Casimir bounds for a Heisenberg magnet on an open ladder of five rungs

Site i has spin sᵢ and spin vector Sᵢ (ħ = 1). Enclose the lowest eigenvalue E₀ of
  (a) H = S₁·S₂ + S₁·S₃ + S₂·S₄ + S₃·S₄ + S₃·S₅ + S₄·S₆ + S₅·S₆ + S₅·S₇ + S₆·S₈ + S₇·S₈ + S₇·S₉ + S₈·S₁₀ + S₉·S₁₀, with spin 1/2 on sites 1, 2, 5, 6, 9 and 10; 5/2 on sites 3, 4, 7 and 8
  (b) H = S₁·S₂ + S₁·S₃ + S₂·S₄ + S₃·S₄ + S₃·S₅ + S₄·S₆ + S₅·S₆ + S₅·S₇ + S₆·S₈ + S₇·S₈ + S₇·S₉ + S₈·S₁₀ + S₉·S₁₀, with spin 1 on sites 1, 2, 3, 4, 7, 8, 9 and 10; 1/2 on sites 5 and 6
  (c) H = S₁·S₂ + 2S₁·S₃ + 2S₂·S₄ + 2S₃·S₄ + 2S₃·S₅ + 2S₄·S₆ + S₅·S₆ + 2S₅·S₇ + 2S₆·S₈ + 2S₇·S₈ + 2S₇·S₉ + 2S₈·S₁₀ + S₉·S₁₀, with all spins 1
  (d) H = S₁·S₂ + 3S₁·S₃ + 2S₂·S₄ + S₃·S₄ + 3S₃·S₅ + S₄·S₆ + 3S₅·S₆ + 3S₅·S₇ + S₆·S₈ + S₇·S₈ + 3S₇·S₉ + 2S₈·S₁₀ + S₉·S₁₀, with all spins 1/2

Bounds are rounded outwards (lower ones down, upper ones up). Percentages come from the rounded numbers as printed.

(a) Giving each term its own lowest eigenvalue, E₀ ≥ −135/4. Larger blocks can do better, and the addition of angular momenta solves some of them.

If the spins of two groups of sites add up to p ≥ q, the scalar product of their spin vectors is at least −q(p + 1). Allowing stars (a site with some of its neighbours), write H as the sum of the left sides in
  S₂·(S₁ + S₄) ≥ −(1/2)·4 = −2
  S₃·(S₁ + S₄ + S₅) ≥ −(5/2)·(9/2) = −45/4
  S₆·(S₄ + S₅ + S₈) ≥ −(1/2)·(13/2) = −13/4
  S₇·(S₅ + S₈ + S₉) ≥ −45/4
  S₁₀·(S₈ + S₉) ≥ −2
So E₀ ≥ −119/4 = −29.75. Allowing bipartite blocks (two groups with every bond between them) gains nothing.

For an upper bound, take the state with
  S₂ + S₃ + S₆ (spin 7/2) and S₁ + S₄ + S₅ (spin 7/2) coupled to spin 0, with scalar product −63/4
  S₈ + S₉ (spin 3) and S₇ + S₁₀ (spin 3) coupled to spin 0, with scalar product −12
In a group of sites at its largest spin p, Sᵢ acts as sᵢ/p times the group's spin, and an inner bond gives sᵢsⱼ. A bond between separate factors of the state gives ⟨Sᵢᶻ⟩⟨Sⱼᶻ⟩. This gives ⟨H⟩ = −9/28 − 45/28 − 45/28 − 225/28 − 45/28 − 45/28 − 9/28 − 25/3 − 5/3 − 5/3 − 1/3 = −759/28 ≤ −27.1071.

Hence −29.75 ≤ E₀ ≤ −27.1071, a gap of 9.7% of the trial energy's depth below the spectrum's mean (at 0).

(b) Term by term, E₀ ≥ −83/4.

Allowing stars, write H as the sum of the left sides in
  S₂·(S₁ + S₄) ≥ −1·3 = −3
  S₃·(S₁ + S₄ + S₅) ≥ −1·(7/2) = −7/2
  S₆·(S₄ + S₅ + S₈) ≥ −(1/2)·(7/2) = −7/4
  S₇·(S₅ + S₈ + S₉) ≥ −7/2
  S₁₀·(S₈ + S₉) ≥ −3
So E₀ ≥ −59/4 = −14.75. Allowing bipartite blocks gains nothing.

For an upper bound, take the state with
  S₂ + S₃ (spin 2) and S₁ + S₄ (spin 2) coupled to spin 0, with scalar product −6
  S₅ + S₈ + S₉ (spin 5/2) and S₆ + S₇ + S₁₀ (spin 5/2) coupled to spin 0, with scalar product −35/4
This gives ⟨H⟩ = −3/2 − 3/2 − 3/2 − 3/2 − 7/20 − 7/10 − 7/10 − 7/5 − 7/5 − 7/5 − 7/5 = −13.35.

Hence −14.75 ≤ E₀ ≤ −13.35, a gap of 10% of the trial energy's depth below the spectrum's mean (at 0). Numerically (uncertified) E₀ ≈ −14.2064, so the upper bound has 61% of the slack.

(c) Term by term, E₀ ≥ −46.

Allowing stars, write H as the sum of the left sides in
  S₂·(S₁ + S₄) ≥ −3
  2S₃·(S₁ + S₄ + S₅) ≥ −2·1·4 = −8
  S₄·(S₂ + S₆) ≥ −3
  S₆·(S₄ + S₅ + S₈) ≥ −1·4 = −4
  2S₇·(S₅ + S₈ + S₉) ≥ −8
  S₈·(S₆ + S₁₀) ≥ −3
  S₁₀·(S₈ + S₉) ≥ −3
The shared terms add up: 1 + 1 = 2 for S₂·S₄, S₄·S₆, S₆·S₈, S₈·S₁₀. So E₀ ≥ −32. Allowing bipartite blocks gains nothing.

For an upper bound, take the state with
  S₁ + S₄ (spin 2) and S₂ + S₃ (spin 2) coupled to spin 0, with scalar product −6
  S₅ + S₈ + S₉ (spin 3) and S₆ + S₇ + S₁₀ (spin 3) coupled to spin 0, with scalar product −12
This gives ⟨H⟩ = −3/2 + 2·(−3/2) + 2·(−3/2) + 2·(−3/2) − 4/3 + 2·(−4/3) + 2·(−4/3) + 2·(−4/3) + 2·(−4/3) + 2·(−4/3) − 4/3 = −53/2 = −26.5.

Hence −32 ≤ E₀ ≤ −26.5, a gap of 21% of the trial energy's depth below the spectrum's mean (at 0).

(d) Term by term, E₀ ≥ −75/4.

Allowing stars, write H as the sum of the left sides in
  S₁·S₃ ≥ −(1/2)·(3/2) = −3/4
  2S₂·S₄ ≥ −2·(1/2)·(3/2) = −3/2
  2S₇·S₉ ≥ −3/2
  S₈·S₁₀ ≥ −3/4
  S₁·(S₂ + S₃) ≥ −(1/2)·2 = −1
  S₃·(S₁ + S₄ + S₅) ≥ −(1/2)·(5/2) = −5/4
  2S₅·(S₃ + S₆ + S₇) ≥ −2·(1/2)·(5/2) = −5/2
  S₆·(S₄ + S₅ + S₈) ≥ −5/4
  S₇·(S₅ + S₈ + S₉) ≥ −5/4
  S₁₀·(S₈ + S₉) ≥ −1
Here 1 + 1 + 1 = 3 for S₁·S₃; 2 + 1 = 3 for S₇·S₉, S₅·S₆, S₅·S₇; 1 + 1 = 2 for S₈·S₁₀; 1 + 2 = 3 for S₃·S₅. So E₀ ≥ −51/4 = −12.75. Allowing bipartite blocks gains nothing.

For an upper bound, take a + 3b + c, where a = (1,2)(3,5)(4,6)(7,9)(8,10), b = (1,3)(2,4)(5,6)(7,9)(8,10), c = (1,3)(2,4)(5,7)(6,8)(9,10) are products of singlets (↑↓ − ↓↑)/√2. Between two of them, Sᵢ·Sⱼ is −3/4 or 3/4 times the overlap if their bonds link i to j in an odd or even number of steps, and otherwise 0. So
  ⟨a|H|a⟩ = (3/4)(−1 − 3 − 1 − 3 − 2) = −15/2
  ⟨a|b⟩ = 1/4, ⟨a|H|b⟩ = (3/16)(−1 − 3 − 2 − 1 − 3 − 1 − 3 − 3 − 2) = −57/16
  ⟨a|c⟩ = 1/16, ⟨a|H|c⟩ = (3/64)(−1 − 3 − 2 − 1 − 3 − 1 − 3 − 3 − 1 − 1 − 3 − 2 − 1) = −75/64
  ⟨b|H|b⟩ = (3/4)(−3 − 2 − 3 − 3 − 2) = −39/4
  ⟨b|c⟩ = 1/4, ⟨b|H|c⟩ = (3/16)(−3 − 2 − 3 − 3 − 1 − 1 − 3 − 2 − 1) = −57/16
  ⟨c|H|c⟩ = (3/4)(−3 − 2 − 3 − 1 − 1) = −15/2
and ⟨H⟩ = [−15/2 + 6·(−57/16) + 2·(−75/64) + 9·(−39/4) + 6·(−57/16) − 15/2]/[1 + 6·(1/4) + 2·(1/16) + 9 + 6·(1/4) + 1] = −4731/452 ≤ −10.4668.

Hence −12.75 ≤ E₀ ≤ −10.4668, a gap of 22% of the trial energy's depth below the spectrum's mean (at 0). Numerically E₀ ≈ −11.0516, so the lower bound has 74% of the slack.